A one-dimensional mixture of two Bose gases and one Fermi gas with contact repulsion

Spinless particles fill an infinite line, with ħ = 1, total density 1 and pair potentials λc δ(x − x′). We bound the ground-state energy per particle, E, at λ = 0.05, 0.1, 0.5 and 5.

Species | Density | Mass | c with A | c with B | c with C
A (boson) | 0.3 | 1 | 2 | 2 | 1
B (boson) | 0.5 | 1 | 2 | 5 | 1
C (fermion) | 0.2 | 1 | 1 | 1 | –

Bounds on E and e(γ) are rounded outwards (lower ones down, upper ones up). Gaps come from the printed numbers.

A Lieb–Liniger gas of density n, inverse mass μ and coupling g has the energy density μn³e(γ)/2, with γ = g/(μn). Here e rises from γ at weak coupling to π²/3, and is enclosed from its integral equation, at the unrounded γ. The lowest state of any symmetry is bosonic, so this is a lower bound for any set of species that share μ and g. Split H into such pieces, where the μ's of those that hold a species add to at most its 1/mass, and the g's of those that hold a pair to at most its λc. The pieces' energies add to a lower bound. Like fermions never meet, so their coupling counts as ∞.

λ | Piece | n | μ | g | γ | e(γ) ≥ | Energy
0.05 | ABC | 1 | 0.15 | 0.05 | 0.333 | 0.2588 | 0.01941
0.05 | AB | 0.8 | 0.31 | 0.05 | 0.202 | 0.1658 | 0.01316
0.05 | B | 0.5 | 0.54 | 0.15 | 0.556 | 0.3995 | 0.01348
0.05 | C | 0.2 | 0.85 | ∞ | ∞ | 3.289 | 0.01118
So E ≥ 0.0572.
0.1 | ABC | 1 | 0.22 | 0.1 | 0.455 | 0.3377 | 0.03715
0.1 | AB | 0.8 | 0.3 | 0.1 | 0.417 | 0.3136 | 0.02408
0.1 | B | 0.5 | 0.48 | 0.3 | 1.25 | 0.7557 | 0.02267
0.1 | C | 0.2 | 0.78 | ∞ | ∞ | 3.289 | 0.01026
So E ≥ 0.0941.
0.5 | ABC | 1 | 0.37 | 0.5 | 1.35 | 0.8000 | 0.1480
0.5 | AB | 0.8 | 0.3 | 0.5 | 2.08 | 1.078 | 0.0828
0.5 | B | 0.5 | 0.33 | 1.5 | 9.09 | 2.242 | 0.0462
0.5 | C | 0.2 | 0.63 | ∞ | ∞ | 3.289 | 0.0083
So E ≥ 0.285.
5 | ABC | 1 | 0.72 | 5 | 6.94 | 2.036 | 0.733
5 | AB | 0.8 | 0.28 | 5 | 22.3 | 2.775 | 0.199
5 | C | 0.2 | 0.28 | ∞ | ∞ | 3.289 | 0.004
So E ≥ 0.93. Unused coupling: BB 15.

From above, a group of species shares one Lieb–Liniger wavefunction, with μ averaged over its particles and g over its pairs. Groups that overlap are independent, and add the mean field λc n n′ for each two of their species. Separate domains divide the line; n is then the density inside one, and its energy is weighted by its share.

λ | Group | Domain (share) | n | μ | g | γ | e(γ) ≤ | Energy
0.05 | A | 1 (1) | 0.3 | 1 | 0.1 | 0.333 | 0.2589 | 0.00350
0.05 | B | 1 (1) | 0.5 | 1 | 0.25 | 0.500 | 0.3660 | 0.02288
0.05 | C | 1 (1) | 0.2 | 1 | ∞ | ∞ | 3.290 | 0.01316
Mean field adds 0.02300, so E ≤ 0.0626.
0.1 | A | 1 (1) | 0.3 | 1 | 0.2 | 0.667 | 0.4641 | 0.00627
0.1 | B | 1 (1) | 0.5 | 1 | 0.5 | 1.00 | 0.6393 | 0.03996
0.1 | C | 1 (1) | 0.2 | 1 | ∞ | ∞ | 3.290 | 0.01316
Mean field adds 0.04600, so E ≤ 0.1054.
0.5 | AB | 1 (1) | 0.8 | 1 | 203/128 | 1.98 | 1.045 | 0.2675
0.5 | C | 1 (1) | 0.2 | 1 | ∞ | ∞ | 3.290 | 0.0132
Mean field adds 0.0800, so E ≤ 0.361.
5 | AB | 1 (0.78) | 40/39 | 1 | 1015/64 | 15.5 | 2.590 | 1.090
5 | C | 2 (0.22) | 10/11 | 1 | ∞ | ∞ | 3.290 | 0.272
So E ≤ 1.37.

Method | λ = 0.05 | λ = 0.1 | λ = 0.5 | λ = 5
E ≥, pieces of one species (0.02 s per λ) | 0.0395 | 0.0593 | 0.143 | 0.24
E ≥, pieces of up to two species (0.05 s) | 0.0552 | 0.0894 | 0.256 | 0.65
E ≥, pieces of up to three species (0.06 s) | 0.0572 | 0.0941 | 0.285 | 0.93
E ≤, all independent | 0.0626 | 0.1054 | 0.374 | 2.55
E ≤, one group | 1.6450 | 1.6450 | 1.645 | 1.65
E ≤, all apart | 0.1542 | 0.2351 | 0.606 | 1.37
E ≤, best grouping | 0.0626 | 0.1054 | 0.361 | 1.37
best gap/upper bound | 8.6% | 11% | 21% | 32%